The ground-state spin of Mn₁₁ as an 11-site fragment of the face-centred cubic lattice

Sites 1, 2, 5…9 are Mn⁴⁺ (s = 3/2); sites 3, 4, 10, 11 are Mn³⁺ (s = 2). H = Σ J Sᵢ·Sⱼ over 20 bonds (model values, cm⁻¹):
J = 40 on 1–3, 1–5, 1–6, 2–4, 2–5, 2–7, 3–5, 3–8, 4–5, 4–9, 5–6, 5–7, 5–10, 5–11, 6–10, 7–11, 8–10, 9–11
J = −8 on 3–10, 4–11
Without diagonalizing, which total spin from 1/2 to 37/2 has the least energy E(S)? M is the total Sᶻ.

Bounds are rounded outwards (lower ones down, upper ones up) unless marked “about”. Differences and the percentage come from the printed bounds.

Lieb–Mattis fails on the loop 1–3–5–1, with its 3 antiferromagnetic bonds. A best collinear state turns 2, 5, 6, 8, 9 down and frustrates 1–3, 2–5, 5–6, 7–11, for an energy −2044 + 2×420 = −1204 and |M| = 7/2.

S(A) sums the spins on the sites A, and a ⊗ b → c gives the sizes of two spins and of their sum. In a coupled state Sᵢ acts as gᵢS(A) (projection theorem), with g = 1 at first. Joining A to B adds the energy K times the product S(A)·S(B), where K = Σ J gᵢgⱼ over the bonds between them:
  Align S(3,10) to 4: g = 1/2, inner bonds −8×4 = −32.
  Align S(4,11) to 4: g = 1/2, inner bonds −8×4 = −32.
  S₁ with S₆, 3/2 ⊗ 3/2 → 0: product (0 − 3.75 − 3.75)/2 = −3.75, K = 40, energy −150.
  S₂ with S₇, 3/2 ⊗ 3/2 → 0: product (0 − 3.75 − 3.75)/2 = −3.75, K = 40, energy −150.
  S(4,11) with S₉, 4 ⊗ 3/2 → 5/2: product (8.75 − 20 − 3.75)/2 = −7.5, K = 2×40×(1/2) = 40, energy −300; g scales by (20 − 7.5)/8.75 = 10/7 and −3/7.
  S(3,10) with S₈, 4 ⊗ 3/2 → 5/2: product (8.75 − 20 − 3.75)/2 = −7.5, K = 2×40×(1/2) = 40, energy −300; g scales by (20 − 7.5)/8.75 = 10/7 and −3/7.
  S(3,8,10) with S(4,9,11), 5/2 ⊗ 5/2 → 5: product (30 − 8.75 − 8.75)/2 = 6.25, K = 0, energy 0; g scales by 1/2 and 1/2.
  S(3,4,8,9,10,11) with S₅, 5 ⊗ 3/2 → 7/2: product (15.75 − 30 − 3.75)/2 = −9, K = 4×40×(5/14) = 400/7, energy −3600/7.
So min E ≤ −2×32 − 2×150 − 2×300 − 3600/7 = −10348/7, with S = 7/2 carried by S(3,4,5,8,9,10,11). A matrix-product state certifies E(3/2) ≤ −1609.6. Any sector with a lower bound above that is out.

Split H − 157M into solvable pieces, whose minima add up to a lower bound. M′ is a piece's own M:
  40 S₁·S₆ − 117M′ is least at 3/2 ⊗ 3/2 → 2: 40×(−0.75) − 117×2 = −264; likewise S₂·S₇
  18 S₃·S₈ − 40M′ is least at 2 ⊗ 3/2 → 3/2: 18×(−3) − 40×(3/2) = −114; likewise S₄·S₉, S₈·S₁₀ and S₉·S₁₁
  −8 S₃·S₁₀ is least at 2 ⊗ 2 → 4: 8×(−4) = −32; likewise S₄·S₁₁
  22 S₈·S(3,10) − 77M′ is least at 3/2 ⊗ 4 → 5/2: 22×(−7.5) − 77×(5/2) = −357.5; likewise S₉·S(4,11)
  20 S(1,3,5)² − 40M′ is least at spin 0: 20×0 − 40×0 = 0; likewise S(2,4,5)², S(5,6,10)² and S(5,7,11)²
Bonds in several pieces get their full J: 22 + 18 = 40 on 3–8 (and bonds equivalent by symmetry). The pieces' fields total 117 + 40 = 157 on 1, 2, 6, 7; 77 + 2×40 = 157 on 3, 4, 8, 9, 10, 11; 4×40 = 160 on 5. The field in excess on single spins costs at most 3×(3/2) = 4.5. Subtract the squares' s(s+1) terms, 1080. The sum is −2×264 − 4×114 − 2×32 − 2×357.5 − 4.5 − 1080 = −2847.5, so at M = S, E(S) ≥ −2847.5 + 157S. That reaches −1609.6 at S ≈ 7.88, and excludes S ≥ 17/2.

A moment bound minimizes ⟨H⟩ requiring only ⟨O†O⟩ ≥ 0 for spin polynomials O of a given degree (at degree 3, scalars and vectors on connected sites), and that S² acts as S(S+1) in the moments used. Optimality adds two facts about a sector's lowest state: ⟨[H, Sᵢ·Sⱼ×Sₖ]⟩ = 0, and ⟨[O, [H, O]]⟩ ≥ 0 for O = Σ c Sᵢ·Sⱼ. Certified bounds on E(S) (costs are for S = 3/2), with a dash where one wasn't run:
S | multiplets | degree 1 (15 moments, <0.1 s) ≥ | degree 2 (298, 0.2 s) ≥ | + optimality (298, 0.5 s) ≥ | + degree 3 (1521, 3 s) ≥ | trial ≤
1/2 | 53,171 | −2021.7 | −1597.7 | −1596.4 | −1589.8 | −1574.6
3/2 | 98,130 | −2056.6 | −1622.4 | −1620.1 | −1610.1 | −1609.6
5/2 | 128,665 | −2064.0 | −1622.6 | −1618.2 | −1604.6 | −1590.8
7/2 | 141,920 | −2047.2 | −1595.7 | – | – | −1573.0
9/2 | 138,708 | −2007.1 | −1544.1 | – | – | –
11/2 | 122,788 | −1944.2 | −1473.8 | – | – | –
13/2 | 99,470 | −1862.8 | −1384.9 | – | – | –
15/2 | 74,080 | −1768.6 | −1278.0 | – | – | –
The spins not listed are already excluded.

Degree 1 removes none; degree 2 removes S = 1/2 and 7/2 to 15/2; optimality removes none; degree 3 removes S = 5/2. E(3/2) is enclosed to 0.5 cm⁻¹ (0.031% of 1609.6). So the ground state has S = 3/2, and not the collinear 7/2. The lowest level of another spin lies between −1604.6 + 1609.6 = 5 and −1590.8 + 1610.1 = 19.3 cm⁻¹ higher. In H − hM, no higher spin crosses before h = 5 cm⁻¹, about 5.4 T at g = 2 (0.9337 cm⁻¹ per tesla).

Uncertified mean ⟨Sᶻᵢ⟩ at M = S = 3/2 in the last relaxation (trial state in brackets): −0.17 (−0.17) on {1,2,6,7}, 1.18 (1.18) on {3,4,10,11}, −0.90 (−0.90) on {5}, −0.83 (−0.83) on {8,9}. Over all sites they add up to M, apart from rounding.